Resonant atoms and molecules on the dimerized chain at filling 1

Each site of the infinite dimerized chain (odd and even bonds alternate) holds any number of atoms a and molecules b, with n = n_a + 2n_b. A site has 1 odd bond and 1 even bond.
H = −Σ_odd K_ij − 2 Σ_even K_ij + Σ u_i, with K_ij = a_i†a_j + ½b_i†b_j + h.c. and u = (3/2)n(n − 1) − (3/2)n_b − (3/8)(b†a² + h.c.).
Bound e, the lowest energy per site at mean density ⟨n⟩ = 1.

Bounds and percentage ranges are rounded outwards (lower ends down, upper ends up), and the tail's coefficients down. Gaps and other percentages come from the printed numbers.

Anderson's bound writes H as a sum of overlapping cluster Hamiltonians h, each at least its lowest level. A chemical potential handles the density: replacing u by v = u + 0.4n shifts e by 0.4. Each h conserves N = Σ n, so small N can be diagonalized (levels at or near the minimum are rounded down, to certified floors). For the tail of large N, h is bounded by a sum of one-site floors, since ±K_ij ≤ n_i + n_j, and b†a² + h.c. ≤ 4n_b + ¼n_a(n_a − 1) gives u ≥ −(93/32)n + (45/32)n².
An odd bond has h = −K₁₂ + (1/3)(v₁ + v₂). On |b, 0⟩, |a, a⟩, |a², 0⟩ (symmetrized) it is [4/15, 0, −(1/8)√2; 0, 4/15, −2; −(1/8)√2, −2, 19/15]. For N = 0…6 the lowest levels are 0, −0.867, −1.3025, −1.274, −0.776, 0.197, 1.648. For whole n the floor is 0.46875n² − (881/480)n ≥ 1.4n − 5.4875 on each end, so h ≥ 1.4N − 10.975, which is at least −1.175 from N = 7 on.
An even bond has 2 times the h of an odd bond.
So e ≥ −0.4 + 1/2 × (−1.3025) + 1/2 × (−2.605) ≥ −2.354.

For the star of bonds around a site, let h be 0.63u + 0.36n at the centre, plus 0.05u + 0.4n − 0.5K for its odd neighbour, plus 0.32u + 0.42n − K for its even neighbour. For N = 0…6 the lowest levels are 0, −0.73, −1.007, −1.0077, −0.838, −0.523, −0.073, and none is below 0.506 from there to N = 12. For whole n the floor is 0.88593n² − 2.971n ≥ n − 4.39828 on the centre, 0.070312n² − 0.24532n ≥ n − 5.5127 on one tip and 0.45n² − 1.51n ≥ n − 3.48 on one tip, so h ≥ N − 13.391, which is at least −0.391 from N = 13 on. The stars add up to H with u replaced by u + 1.18n, so e ≥ −1.18 − 1.0077 ≥ −2.188.

Trial states bound e from above. The best Gutzwiller product of one-site states that was found has probabilities P(0), P(1), … ≈ 0.265, 0.502, 0.203, 0.028, 0.002, <0.001, … with |⟨a⟩| = 0.96 and |⟨b⟩| = 0.05. From its unrounded amplitudes, on-site energy 0.8553 and hopping −2.7536 give e ≤ −1.898. Products of clusters of 2 sites, holding all the even bonds, give −1.980. Matrix-product states of bond dimension 2, 4, 8 and 12 give −2.023, −2.043, −2.045 and −2.045.

In the table, a cluster's bonds first have equal weights within a class, each with its share of its ends. Then each u, n and bond gets its own weight. The chemical potential is optimized for every entry. Sectors up to the listed N are certified one by one, on symmetric states, which hold the lowest level by Perron–Frobenius. An asterisk means that the tail's floor is reached, so a higher N could do better. Gaps from the reweighted bounds to −2.045 are relative to T = 2.78, the size of the hopping energy in the matrix-product state.
clusters | sites | N ≤ | states in the largest sector | e ≥ (equal) | e ≥ (reweighted) | gap | seconds
bonds | 2, 2 | 18 | 195 | −2.354 | −2.354 | 11% | 0.3
stars | 3 | 11 | 882 | −2.197 | −2.188* | 5.1% | 0.3
4 consecutive sites | 4, 4 | 18 | 26776 | −2.145 | −2.130 | 3.1% | 12

Once averaged over the lattice's symmetries, a state has the same ⟨n⟩, ⟨u⟩ and ⟨K⟩ throughout each class, and reweighting exploits that. The optimum of the equally weighted 4 consecutive sites has these uncertified averages (leaving out a cluster whose bonds' best weights are nearly 0, where any missing share lies):
part | averages | its best share of the class's u or K
α: 2 sites of degree 1 | ⟨n⟩ = 1.00, ⟨u⟩ = 0.62 | 0.10
β: 2 sites of degree 2 | ⟨n⟩ = 1.00, ⟨u⟩ = 0.73 | 0.89
2 odd bonds α–β | ⟨K⟩ = 1.87 | 0.99
1 even bond β–β | ⟨K⟩ = 1.90 | 0.99
After reweighting, ⟨u⟩ = 0.69 on sites, ⟨K⟩ = 1.83 on odd bonds and ⟨K⟩ = 1.91 on even bonds. Leaving the weights of n, of u or of the bonds unoptimized gives −2.131, −2.141 or −2.140. With all weights free, also making equivalent sites agree on every P(n) up to n = 4 adds nothing visible. Thus −2.130 ≤ e ≤ −2.045, and the Gutzwiller bound is too high by 5.2% to 8.4% of T.

With the hopping scaled by s, using reweighted stars:
s | e ≥ | Gutzwiller e ≤
1/4 | −0.251 | −0.092
1/2 | −0.818 | −0.594
3/4 | −1.485 | −1.223
5/4 | −2.907 | −2.595
3/2 | −3.635 | −3.306
2 | −5.106 | −4.751
As e is concave in s, the true hopping energy at s = 1 is at least (−5.106 + 2.045)/1 = −3.061 and at most (−2.045 + 0.818)/0.5 = −2.454.